First hole band in a continuum model of twisted bilayer MoTe₂ at 3.7°, with a 5 meV bias

Take a moiré period of 5.5 nm and a mass of 0.6 mₑ, rounded so that a wave p = (h, j), in reciprocal vectors 60° apart, costs 110|p|² = 110(h² + hj + j²) meV. Summing over g = (1, 0), (−1, 1), (0, −1), and with illustrative couplings, one valley's holes see −16 Σ cos(g·r + 75°) + 2.5 in layer 1 and −16 Σ cos(g·r − 75°) − 2.5 in layer 2. Tunnelling out of layer 2 multiplies by −9 Σ exp(iq·r), over q = (−1/3, −1/3), (2/3, −1/3), (−1/3, 2/3). Bloch vector k has p = k + G + K in layer 1 and k + G − K in layer 2, with K = (1/3, 1/3). G is any reciprocal vector. With bands E₁(k) ≤ E₂(k) ≤ …, bound the first one's width W and the gap Δ = min E₂ − max E₁, and test whether the band is topological.

Bounds not marked as approximate are rounded outwards (lower ones down, upper ones up), scaled squared distances up and margins down. Percentages and bounds on W and Δ come from the printed numbers.

The potential is at least −36.5 and the tunnelling at most 27 in norm, so H ≥ 110|p|² − 63.5. Using that on the waves beyond a cutoff, in the Schur complement, gives a lower matrix to set against Ritz's. At Γ and ±K, combine each wave with its turns by 120°, which takes (1, 0) to (−1, 1), and by 240°, weighted by 1, ωᵐ and ω²ᵐ, with ω = exp(2πi/3). H conserves this rotation index m, and the waves with |p|² ≤ 1/3 give these small matrices:

k | m | layer: diagonal entry | size of coupling | lowest level ≤ | with more waves
Γ | 0 | 1: 110/3 + 2.5 − 16 cos 75° ≈ 35.03; 2: 110/3 − 2.5 − 16 cos 75° ≈ 30.03 | 18 | 14.4 | [12.6, 12.7]
Γ | 1 | 1: 110/3 + 2.5 − 16 cos 195° ≈ 54.62; 2: 110/3 − 2.5 − 16 cos 195° ≈ 49.62 | 9 | 42.8 | [36.9, 37.0]
Γ | 2 | 1: 110/3 + 2.5 − 16 cos 315° ≈ 27.85; 2: 110/3 − 2.5 − 16 cos 315° ≈ 22.85 | 9 | 16.1 | [15.3, 15.4]
K | 0 | 1: 110/3 + 2.5 − 16 cos 75° ≈ 35.03; 2: −2.5 | 9√3 | −8.1 | [−11.3, −11.2]
K | 1 | 1: 110/3 + 2.5 − 16 cos 315° ≈ 27.85 | – | 27.9 | [24.5, 24.6]
K | 2 | 1: 110/3 + 2.5 − 16 cos 195° ≈ 54.62 | – | 54.7 | [48.0, 48.1]
−K | 0 | 1: 2.5; 2: 110/3 − 2.5 − 16 cos 75° ≈ 30.03 | 9√3 | −4.5 | [−7.6, −7.5]
−K | 1 | 2: 110/3 − 2.5 − 16 cos 315° ≈ 22.85 | – | 22.9 | [19.7, 19.8]
−K | 2 | 2: 110/3 − 2.5 − 16 cos 195° ≈ 49.62 | – | 49.7 | [43.6, 43.7]

In the whole zone |k| ≤ 1/√3, and one lower matrix serves for all levels below 26 if the omitted waves lie higher:

waves | omitted waves at least | upper − lower for E₁ and E₂ at the corners
24 | 110(√(13/3) − 1/√3)² − 63.5 ≈ 185 | up to about 0.28
42 | 110(√(19/3) − 1/√3)² − 63.5 ≈ 350 | up to about 0.0025

The rotations and a mirror with complex conjugation leave 1/6 of the zone, a triangle with corners Γ = (0, 0), K′ = (2/3, −1/3) and K = (1/3, 1/3) (K′ is equivalent to −K). Cut it into cells, and let μ ≤ E₁ be the lower matrix's least eigenvalue. For any point c, μ − 110|k − c|² is concave in k, so its least value at the corners bounds the whole cell. With rounded entries, four triangles give E₁ ≥ −14.3:

corners | μ there | c | 110 × squared distance to c | least difference
Γ, (1/3, −1/6), (1/6, 1/6) | 12.6, −1.6, −4.1 | (0.23, 0.05) | 7.4, 3.9, 1.2 | −5.5
(1/6, 1/6), (1/3, −1/6), K | −4.1, −1.6, −11.3 | (0.33, 0.17) | 3.0, 12.4, 3.0 | −14.3
(1/3, −1/6), (1/2, 0), K | −1.6, −6.5, −11.3 | (0.33, 0.17) | 12.4, 3.2, 3.0 | −14.3
(1/3, −1/6), K′, (1/2, 0) | −1.6, −7.6, −6.5 | (0.59, −0.19) | 6.7, 1.7, 3.0 | −9.5

From above, freeze each cell's lowest state at its centre. Its energy is convex in k, so the corners prove E₁ ≤ 15.4:

corners | frozen state's energy there
Γ, (1/6, −1/12), (1/6, 1/6) | 15.4, 8.6, −1.0
(1/6, −1/12), (1/3, −1/6), (1/6, 1/6) | 7.0, 1.8, 2.0
(1/6, 1/6), (1/3, −1/6), K | −3.5, 9.7, −8.6
(1/3, −1/6), K′, K | 1.7, 1.4, 5.5

E₂ is bounded from below like E₁, after adding to the lower matrix a large multiple of the projector on the centre's lowest state, which has rank one. Conversely, E₁ ≤ −11.207 at K, E₁ ≥ 12.611 at Γ and E₂ ≤ 11.187 at about (0.518, −0.035), found by the bisection below, so Δ ≤ −1.424 and W ≥ 23.818. The slack is the distance to that, as a share of it. Now bisect the worst cell repeatedly, each half keeping its parent's bound if that is better. Here the corner values and distances aren't rounded.

triangles, at most | min E₁ ≥ | max E₁ ≤ | min E₂ ≥ | W ≤ | slack | time
4 | −14.2 | 15.4 | 7.7 | 29.6 | 24% | 0.1 s
16 | −11.215 | 12.618 | 10.706 | 23.833 | 0.063% | 0.4 s
64 | −11.215 | 12.618 | 11.184 | 23.833 | 0.063% | 1.0 s

So 23.818 ≤ W ≤ 23.833 and −1.434 ≤ Δ ≤ −1.424 meV. The bands overlap in energy, so these bounds don't show that band 1 is separate, or decide its Chern number.

As the tunnelling varies from its 9 meV, these are the lowest state's m and the least margin by which it lies below the next:

tunnelling | Γ | K | −K
2 | 2, by 5.9 | 0, by 32 | 0, by 22
5 | 2, by 2.2 | 0, by 33 | 0, by 23
12 | 0, by 6.4 | 0, by 38 | 0, by 30
30 | 0, by 26 | 0, by 55 | 0, by 50

So bands 1 and 2 touch at Γ between 5 and 12.